A donor off centre in a square quantum well in a magnetic field

An electron between hard walls at z = 0 and 1.5 has H = ½(p + A)² − 1/r, with r measured from z = 0.375 on the axis, and A = 2.5(−y, x), in effective atomic units. In the continuum, enclose E, the lowest level with L_z = 0, measured from (2/9)π² + 2.5.

Bounds are rounded outwards (lower ones down, upper ones up), with the costs Δ rounded down, and θ and the lowest K up. Percentages come from the printed bounds, and the one after “at most” is rounded up.

With ρ the distance in the plane, 1/r ≤ 1/ρ, and dropping the diamagnetic term gives the two-dimensional level n = 1/2, E ≥ −2 − 2.5, the last term being B(L_z − 1)/2.

Subband n is sin(nπz/1.5). The next six subbands, 2, 3, 4, 5, 6 and 7, cost 3, 8, 15, 24, 35 and 48 times (2/9)π² more than the lowest, or at least Δ = 6.57, 17.5, 32.8, 52.6, 76.7 and 105. Hydrogen's ground state and the diamagnetic inequality give ⟨1/r⟩ ≤ √(2⟨K⟩) for the whole kinetic energy K. The ratio of that bound to K's excess over the threshold falls as K grows. So in the higher subbands it is greatest at their lowest K, about 11.3, where it's √22.6/6.57 ≤ θ = 0.73. So 0.27Δ is left after the attraction. Let V(ρ) be the elements of 1/r from the lowest subband, with V₁ the diagonal one. Keeping that subband alone, the planar well of depth V₁ bounds E from above. Completing a square with each higher subband's remaining cost gives the deeper well W = V₁ + ΣV²/(0.27Δ), which bounds it from below. The table shows three of the V. Its W sums five, unrounded, and charges the rest of the variance to the sixth Δ.
ρ | 1/ρ | V₁ | V to 2 | V to 3 | V to 4 | variance of 1/r | W | 0.79/ρ − 0.46 + 3.125ρ²
0.06 | 16.7 | 4.26 | 3.0 | 1.1 | −0.43 | 15 | 9.93 | 12.7
0.08 | 12.5 | 3.88 | 2.5 | 0.82 | −0.40 | 9.3 | 7.76 | 9.44
0.1 | 10.0 | 3.58 | 2.2 | 0.61 | −0.36 | 6.2 | 6.37 | 7.47
0.2 | 5.00 | 2.68 | 1.2 | 0.14 | −0.21 | 1.5 | 3.44 | 3.62
0.3 | 3.33 | 2.17 | 0.70 | 8.3e-4 | −0.12 | 0.51 | 2.45 | 2.45
0.5 | 2.00 | 1.57 | 0.31 | −0.046 | −0.037 | 0.10 | 1.63 | 1.90
0.6 | 1.67 | 1.38 | 0.22 | −0.043 | −0.021 | 0.050 | 1.41 | 1.98
0.9 | 1.11 | 1.00 | 0.091 | −0.026 | −0.0032 | 0.0090 | 1.01 | 2.95
1 | 1.00 | 0.917 | 0.071 | −0.022 | −0.0015 | 0.0055 | 0.920 | 3.46
The last column is proved to exceed W, so E ≥ −2.5 + 0.46 − 0.79²/(2·0.5²) ≥ −3.29. The mean squared separation along z is 2.25·(7/48 − 0.5/π²) ≈ 0.214, so far out V₁ ≈ 1/ρ − 0.107/ρ³.

Fine staircases put V₁'s level between −1.775 and −1.760, so E ≤ −1.760. All the V² add up to the variance of 1/r in the lowest subband, so W's sum can stop after a few terms, with the remainder charged to the next Δ:
terms | next Δ | lower | gap/binding | seconds
0 | 6.57 | −2.729 | 55% | 0.3
1 | 17.5 | −2.422 | 38% | 0.4
2 | 32.8 | −2.358 | 34% | 0.4
3 | 52.6 | −2.333 | 33% | 0.4
5 | 105 | −2.319 | 32% | 0.4
So one subband misses at most 32% of the binding energy, which is taken at the upper bound. The staircases' own error is 2.7% of the last gap.

The one-subband state has ⟨ρ⟩ ≈ 0.499 and ⟨V₁⟩ ≈ 1.83, and ⟨V²⟩/Δ is 0.76/6.57 ≈ 0.12 for 2, 0.069/17.5 ≈ 0.0039 for 3, 0.019/32.8 ≈ 5.8e-4 for 4, 0.091/52.6 ≈ 0.0017 for 5 and 0.083/76.7 ≈ 0.0011 for 6 (uncertified).

Scaling the whole geometry, with each E measured from its own subband:
width | θ | lower | upper | gap/binding
0.45 | 0.2 | −2.6388 | −2.6086 | 1.2%
0.9 | 0.41 | −2.247 | −2.135 | 5.2%
1.2 | 0.56 | −2.158 | −1.925 | 12%
1.5 | 0.73 | −2.319 | −1.760 | 32%
1.8 | over 0.75 | not tried | – | –